Local energies of the O'Brien–Fendley chain

Each site n ∈ ℤ has a spin ½, with Pauli matrices Xₙ, Yₙ, Zₙ, and

H = Σₙ [−ZₙZₙ₊₁ − Xₙ − 0.5 (XₙZₙ₊₁Zₙ₊₂ + ZₙZₙ₊₁Xₙ₊₂)].

Bound the ground-state energy per site, e, by Barta's inequality with Jastrow functions.

Bounds are rounded outwards (lower ones down, upper ones and ⟨H⟩ up). Gaps come from the printed bounds.

No off-diagonal element in the z basis is positive. The ground state is then nonnegative, so for any ψ > 0, e is an average of the local energy Hψ/ψ per site over configurations, and at least its minimum.

For ψ = 1 the local energy is −3 on the repeated pattern ↑, 1 on ↑↓, −1/3 on ↑↑↓ and −1 on ↑↑↑↓, and a search of all patterns finds nothing lower than −3.

For ψ = Πₙ u^((1/2) ZₙZₙ₊₁), lowering Zₙ multiplies ψ by u^(−Zₙ₋₁ − Zₙ₊₁) (with the values before the move).

pattern | local energy | at u = 8/5
↑ | −1 − 2u⁻² | −1.78125
↑↓ | 1 | 1.0000
↑↑↓ | 1/3 − (2/3)u² | −1.3733
↑↑↑↓ | −0.5 − 0.5u² | −1.7800

Each piece of the local energy depends on at most five consecutive spins, so a configuration is a path through overlapping words, and the lowest is a cycle. The table shows a few, including the lowest from a search of them all, the pattern ↑, so e ≥ −1.78125.

A matrix-product state of bond dimension 32 gives e ≤ −1.663. Each row below optimizes one factor for every product of z components of its type and of even degree. The factors printed above were simplified, so a row of the same type can do better. A gap is the distance to −1.663 as a fraction of |e| ≈ 1.663.

products | factors | e ≥ | gap | some lowest patterns | ⟨H⟩ in ψ | time
pairs, distance ≤ 1 | 1 | −1.781 | 7.1% | ↑, ↓, ↑↑↑↓ | −1.600 | 0.02 s
pairs, distance ≤ 2 | 2 | −1.757 | 5.7% | ↑, ↓, ↑↑↑↑↓ | −1.553 | 0.01 s
pairs, distance ≤ 3 | 3 | −1.755 | 5.5% | ↑, ↓, ↑↑↑↑↓ | −1.509 | 0.02 s
pairs, distance ≤ 4 | 4 | −1.754 | 5.5% | ↑, ↓, ↑↑↑↓ | −1.485 | 0.03 s
pairs, distance ≤ 5 | 5 | −1.753 | 5.4% | ↑, ↓, ↑↑↑↑↓ | −1.498 | 0.02 s
pairs, distance ≤ 6 | 6 | −1.752 | 5.4% | ↑, ↓, ↑↑↑↓ | not computed | 0.1 s
degree ≤ 4, distance ≤ 5 | 15 | −1.679 | 0.96% | ↑, ↓, ↑↑↓ | −1.6562 | 0.2 s
degree ≤ 4, distance ≤ 6 | 26 | −1.675 | 0.72% | ↑, ↓, ↑↑↑↓ | not computed | 0.5 s

So local energies and that state give −1.675 ≤ e ≤ −1.663. The lower bound comes from the optimized factors of the row “degree ≤ 4, distance ≤ 6”, by a separate certificate that is not printed. For comparison, locally translation-invariant density matrices on six spins give e ≥ −1.676 (0.2 s).